One electron in He₃H⁶⁺, with neighbouring nuclei 0.8 bohr apart

Nuclei of charges 1, 2, 2 and 2 are fixed with the last three 0.8 bohr from the first, in a plane at 120°. In atomic units and in the continuum, an electron has h = −∇²/2 − Σ Zₖ/rₖ. Bound its lowest level E.

Final and intermediate bounds are rounded outwards (lower ones down, upper ones up), with their coefficients and those of P rounded in the safe direction and distances between nuclei down. Gaps come from the printed bounds.

1. The united atom. With kinetic shares 1/7, 2/7, 2/7, 2/7, h is an average of atoms of charge 7, so E ≥ −7²/2 = −24.5.

2. One function on each nucleus. With K = (κ² − ∇²)/2, each 1/rₖ is K/κ on e^(−κrₖ) and at most K/(2κ) on its K-orthogonal complement (Coulomb Sturmians). In K's inner product their normalized overlap is S = (1 + κd)e^(−κd) at distance d. So h's nth level is at least −κ²/2 if Σ Zₖ + λₙ ≤ 2κ, where λₙ is the nth largest eigenvalue of SₖₗZₗ.
At κ = 4.57, S is at most 0.1203 (d = 0.8) and 0.0131 (d = 0.8√3), and λ₁ is at most the largest row sum with the weights 0.64, 1, 1, 1:
nucleus 1: 1 + (6·0.1203)/0.64 ≤ 2.128
nuclei 2, 3 and 4: 2 + 0.64·0.1203 + 4·0.0131 ≤ 2.130
As 7 + 2.130 ≤ 2·4.57, E ≥ −4.57²/2 ≥ −10.443.

3. Sharing between pairs of nuclei. Take a charge 1/3 from each end of 1–2, 1–3, 1–4 and a charge 5/6 from each end of 2–3, 2–4, 3–4, and share the kinetic energy in proportion to charge. That makes h an average of diatomics h′ with charges 7/2 and 7/2. Rounding a length down only lowers the lowest level of h′ (Lieb and Simon). Let R be a diatomic's length, and r₁ and r₂ the distances to its ends. Put ξ = (r₁ + r₂)/R, η = (r₂ − r₁)/R, x = η² and ψ = (ξ + c)^σ·e^(−pξ)P(x), with σ = 7R/(2p) − 1. Then h′ψ/ψ + 2p²/R² = (GP/P − f)/(2r₁r₂), where y = 1/(ξ + c),
f = σ[2pc + σ + 1 − 2(p(c² − 1) + cσ)y + (σ − 1)(c² − 1)y²] and GP = (1 − x)(p²P − 2P′ − 4xP″) + 4xP′.
By Barta's inequality, P > 0 and GP ≥ P·max f prove that h′ is at least −2p²/R². P comes from the power series, and a polynomial is nonnegative on [0, 1] if its coefficients' running sums are.
R = 0.8, p = 1.93: σ = 5.6/3.86 − 1 ≈ 0.45078, and c = 0.9 gives f ≤ 2.220 − 0.035y + 0.048y² ≤ 2.22 for 0 < y ≤ 1/1.9. P = 1 + 0.752x + 0.159x² has GP − 2.22P = 0.0009 + 0.0107848x + 0.6181543x² − 0.5922591x³, with running sums 0.0009, 0.0116848, 0.6298391, 0.03758. So h′ ≥ −2·1.93²/0.8² ≥ −11.641.
R = 1.38, p = 2.94: σ = 9.66/5.88 − 1 ≈ 0.64286, and c = 0.9 gives f ≤ 4.459 − 0.025y + 0.044y² ≤ 4.459 for 0 < y ≤ 1/1.9. P = 1 + 2.09x + 1.05x² + 0.24x³ has GP − 4.459P = 0.0046 + 0.042214x + 0.128706x² + 2.008524x³ − 2.074464x⁴, with running sums 0.0046, 0.046814, 0.17552, 2.184044, 0.10958. So h′ ≥ −2·2.94²/1.38² ≥ −9.078.
Hence E ≥ −(2/7)·11.641 − (5/7)·9.078 = −8584/875 ≥ −9.811.

4. A trial state. Put (3 + 3s + s²)e^(−s) at nucleus 1, with s = 3.8r. Its kinetic energy is (3/22)·3.8², and its potential is 3.8·v(s), with v = 1/s − (1/s + 148/99 + 98s/99 + 4s²/11 + 2s³/27 + 2s⁴/297)e^(−2s).
Charge 1 at the centre: v = 50/99.
Charge 6 at distance 0.8: s = 3.04 and v ≥ 0.30412.
So E ≤ (3/22)·3.8² − 3.8·(50/99 + 6·0.30412) ≤ −6.884.

Result: −9.811 ≤ E ≤ −6.884. Relative to the trial state's total binding, 6.884, the gaps are 256% (united atom), 51.7% (Sturmians) and 42.5% (pairs of nuclei). A Gaussian basis gives −7.224 (uncertified), 2.587 above the lower bound and 0.34 below the upper. The nuclei repel by 6/0.8 + 12/(0.8√3) ≥ 16.160, so the total is at least 6.349, above the −2 of separated nuclei.

Second case. Nuclei of charges 1, 2, 2 and 2 are fixed with the last three 3 bohr from the first, in a plane at 120°.

1. The united atom. As in the last case.

2. A ball around each nucleus. For any vector field F, −∇² ≥ div F − F². Take F outward, of size Z(1 − x²) with x = r/a, in disjoint balls of radius a, and zero outside. In a ball that leaves the potential −W, with W ≤ Z²(1 − x²)²/2 + 2Zx/a + Σ Zₖ/(dₖ − ax), summed over the other nuclei at distances dₖ. That sum is convex, so it lies below its chord. The resulting quartic is convex for x ≥ 0.6, and below that x² − x⁴/2 ≥ 0.82x². Outside the balls the attraction is harmonic, so it peaks on a surface, where it's below W. Hence E ≥ −max W.
Nucleus 1, a = 1.05: the chord runs from 6/3 = 2 to 6/1.95 ≤ 3.077, so
W ≤ 2.5 + 2.982x − x² + x⁴/2 ≤ max(2.5 + 0.6·2.982 − 0.36·0.82, 4.982) = 4.982.
Nuclei 2, 3 and 4, a = 1.95: the chord runs from 1/3 + 4/5.196 ≤ 1.104 to 1/1.05 + 4/3.246 ≤ 2.185, so
W ≤ 3.104 + 3.133x − 4x² + 2x⁴ ≤ max(3.104 + 3.133²/(4·3.28), 4.237) = 4.237.
So E ≥ −4.982.

3. A trial state. Put e^(−s) at nucleus 2, with s = 2r. Its kinetic energy is (1/2)·2², and its potential is 2·v(s), with v = 1/s − (1/s + 1)e^(−2s).
Charge 2 at the centre: v = 1.
Charge 1 at distance 3: s = 6 and v ≥ 0.16665.
Charge 4 at distance 3√3: s ≤ 10.393 and v ≥ 0.096218.
So E ≤ (1/2)·2² − 2·(2 + 0.16665 + 4·0.096218) ≤ −3.103.

Result: −4.982 ≤ E ≤ −3.103. Relative to the trial state's total binding, 3.103, the gaps are 690% (united atom) and 60.6% (balls). The nuclei repel by 6/3 + 12/(3√3) ≥ 4.309, so the total is at least −0.673, above the −2 of separated nuclei.